Relaxation rate of a birth–death process with self-repressed production

A count n = 0, 1, 2, … rises by one at rate b(n) = 40/(n + 4) (self-repressed production) and falls by one at rate d(n) = n + 0.02n(n − 1)(n − 2) (decay + three-body loss). Bound the generator's gap Δ, with no cut-off on n.

Bounds are rounded outwards (lower ones down, upper ones up), and the constant B in Hardy's inequality is rounded up. Percentages come from the printed bounds.

For any observable f, the differences f(n+1) − f(n) decay under a tridiagonal matrix whose row n is −d(n), a(n) = b(n) + d(n+1), −b(n+1). Constants drop out, so its lowest level is Δ. A positive trial vector with successive ratios v(n) gives Chen's Barta-type bound Δ ≥ inf κ(n), κ = a(n) − d(n)/v(n−1) − b(n+1)v(n).
With v = 1, κ = (3n⁴ + 24n³ + 83n² + 390n + 3000)/[50(n + 4)(n + 5)], and runs 3, 7/3, 2.07, 2.07, 2.28, 119/45, …. Its least value is at n = 2, so Δ ≥ 2.07.

From π(n+1)/π(n) = b(n)/d(n+1), the equilibrium π runs 0.0025, 0.025, 0.10, 0.21, 0.27, 0.22, 0.12, 0.041, 0.010, …, with median 4. Hardy's inequality gives Δ ≥ 1/(4B), where B is the largest product of a tail's probability and the resistance Σ1/(πb) between it and the median. From the unrounded π, the largest on each side are 0.127 × 2.33 for n ≤ 2 and 0.170 × 1.76 for n ≥ 6. So Δ ≥ 1/(4 × 0.3) ≥ 0.833.

To force κ ≥ x, take p(n) = b(n+1)v(n) from the pivots p(n) = a(n) − x − b(n)d(n)/p(n−1):
n | b | d | a | p at x = 2.36, rounded down | at 2.37, up
0 | 10 | 0 | 11 | 8.64 | 8.63
1 | 8 | 1 | 10 | 6.714 | 6.704
2 | 20/3 | 2 | 734/75 | 5.44 | 5.428
3 | 40/7 | 3.12 | 1784/175 | 4.556 | 4.54
4 | 5 | 4.48 | 11.2 | 3.923 | 3.897
5 | 40/9 | 6.2 | 578/45 | 3.46 | 3.404
6 | 4 | 8.4 | 15.2 | 3.129 | 2.96
7 | 40/11 | 11.2 | 5048/275 | 2.98 | 2.228
8 | 10/3 | 14.72 | 1681/75 | 3.588 | −1.979
9 | 40/13 | 19.08 | 1786/65 | – | –
As p(8) ≥ b(9), continue with v = 1. Then κ(9 + j) − 2.36 ≥ (3j⁴ + 132j³ + 2071j² + 13278j + 28936)/[50(j + 13)(j + 14)] ≥ 0, so Δ ≥ 2.36. The pivot −1.979 shows that a finite block has a level at or below 2.37, so Δ ≤ 2.37.

The same two tests, with x optimized:
pivots kept | tail v | Δ ≥ | Δ ≤ | width over the best upper bound | seconds
2 | 1 | 2.07 | 7.63 | 235% | 0.1
3 | 1 | 2.07 | 5.47 | 144% | 0.1
5 | 1 | 2.17 | 3.21 | 44% | 0.1
7 | 1 | 2.331 | 2.48 | 6.3% | 0.1
9 | 1 | 2.3617 | 2.3671 | 0.23% | 0.1
10 | 1 | 2.36261 | 2.36321 | 0.025% | 0.1
12 | 1 | 2.36272 | 2.36273 | <0.001% | 0.1

So 2.36272 ≤ Δ ≤ 2.36273, a width of under 0.001% of the upper bound. Hardy reaches 35% of that bound, and v = 1 reaches 88%. The test function n has ⟨b⟩/Var n ≈ 5.09/2.13, about 1.01 times that bound (uncertified).